Building the Kantorovich potential of three electrons on 7 sites of a triangular lattice

A finite lattice model has three electrons, at most one per site. Along two unit vectors at 60°, the sites are A (3,0), B (4,0), C (3,1), D (4,1), E (2,2), F (1,3), G (0,4):

    A B
     C D
    E
   F
  G

The Coulomb pair energy 60/r is rounded to w = 60, 35, 30, 23, 20, 17, 15 at squared distances r² = 1, 3, 4, 7, 9, 13, 16. The mean occupations are ρ = A 0.25, B 0.2, C 0.25, D 0.25, E 0.55, F 0.95, G 0.55. A plan is a mixture of configurations (lists of occupied sites) with these means, and V is the least mean repulsion of any plan. No quantum state with these occupations has less.

The pair energies are
   B  C  D  E  F  G
A 60 60 35 35 23 17
B    60 60 30 20 15
C       60 60 30 20
D          35 23 17
E             60 30
F                60

Given any potential u on the sites, call a configuration's repulsion minus its sum of u its net energy. If c is the lowest of the 35 net energies, averaging gives V ≥ c + Σ u_i ρ_i. Start from the Fermi–Amaldi potential, 2/3 of Σ_{j≠i} w_ij ρ_j, rounded: u = A 57, B 59, C 76, D 57, E 75, F 59, G 60. The lowest is BEG, with c = 75 − 59 − 75 − 60 = −119, so V ≥ −119 + 189.6 = 70.6.

If every lowest configuration has at most k electrons in a set S, but ρ(S) > k, raising u on S by δ gains δ(ρ(S) − k), until a fuller configuration ties. Each step scans many sets for an S with a large gain. It lists the configurations that are lowest, then one that ties with them soonest and its present net energy.
1. S = F has ρ = 0.95 but gets none from BEG. ADF has 1 there, at 81 − 57 − 57 − 59 = −92, so δ = 27. Now u = (57, 59, 76, 57, 75, 86, 60), c = −119, V ≥ 96.25.
2. S = CEF has ρ = 1.75 but gets 1 from ADF, BEG. CFG has 2 there, at 110 − 76 − 86 − 60 = −112, so δ = 7. Now u = (57, 59, 83, 57, 82, 93, 60), c = −126, V ≥ 101.5.
3. S = AEFG has ρ = 2.3 but gets 2 from ADF, BEG, CFG. AEG has 3 there, at 82 − 57 − 82 − 60 = −117, so δ = 9. Now u = (66, 59, 83, 57, 91, 102, 69), c = −144, V ≥ 104.2.
4. S = DEFG has ρ = 2.3 but gets 2 from ADF, AEG, BEG, CFG. DEG has 3 there, at 82 − 57 − 91 − 69 = −135, so δ = 9. Now u = (66, 59, 83, 66, 100, 111, 78), c = −162, V ≥ 106.9.
5. S = EFG has ρ = 2.05 but gets at most 2 from ADF, AEG, BEG, CFG, DEG. EFG has 3 there, at 150 − 100 − 111 − 78 = −139, so δ = 23. Now u = (66, 59, 83, 66, 123, 134, 101), c = −208, V ≥ 108.05.
6. S = ABDFG has ρ = 2.2 but gets 2 from AEG, BEG, CFG, DEG, EFG. AFG has 3 there, at 100 − 66 − 134 − 101 = −201, so δ = 7. Now u = (73, 66, 83, 73, 123, 141, 108), c = −222, V ≥ 109.45.
7. S = ABCDEF has ρ = 2.45 but gets 2 from AEG, AFG, BEG, CFG, DEG, DFG, EFG. BEF has 3 there, at 110 − 66 − 123 − 141 = −220, so δ = 2. Now u = (75, 68, 85, 75, 125, 143, 108), c = −226, V ≥ 110.35.
8. S = ACDEF has ρ = 2.25 but gets at most 2 from AEG, AFG, BEF, BEG, CFG, DEG, DFG, EFG. AEF has 3 there, at 118 − 75 − 125 − 143 = −225, so δ = 1. Now u = (76, 68, 86, 76, 126, 144, 108), c = −228, V ≥ 110.6.

The lowest configurations can now be mixed into ρ, and such a plan attains the bound:
probability | configuration | repulsion | sum of u
0.25 | AEF | 35 + 23 + 60 = 118 | 346
0.25 | CFG | 30 + 20 + 60 = 110 | 338
0.2 | BEF | 30 + 20 + 60 = 110 | 338
0.2 | DFG | 23 + 17 + 60 = 100 | 328
0.05 | DEG | 35 + 17 + 30 = 82 | 310
0.05 | EFG | 60 + 30 + 60 = 150 | 378
Hence V = 0.25·118 + 0.25·110 + 0.2·110 + 0.2·100 + 0.05·82 + 0.05·150 = 110.6, which is 31.96 below the mean field, Σ_{i<j} w_ij ρ_i ρ_j ≈ 142.56. Relative to that 31.96, the gap was 125% initially, 28% after step 2, 12% after step 4, 3.6% after step 6 and 0.78% after step 7.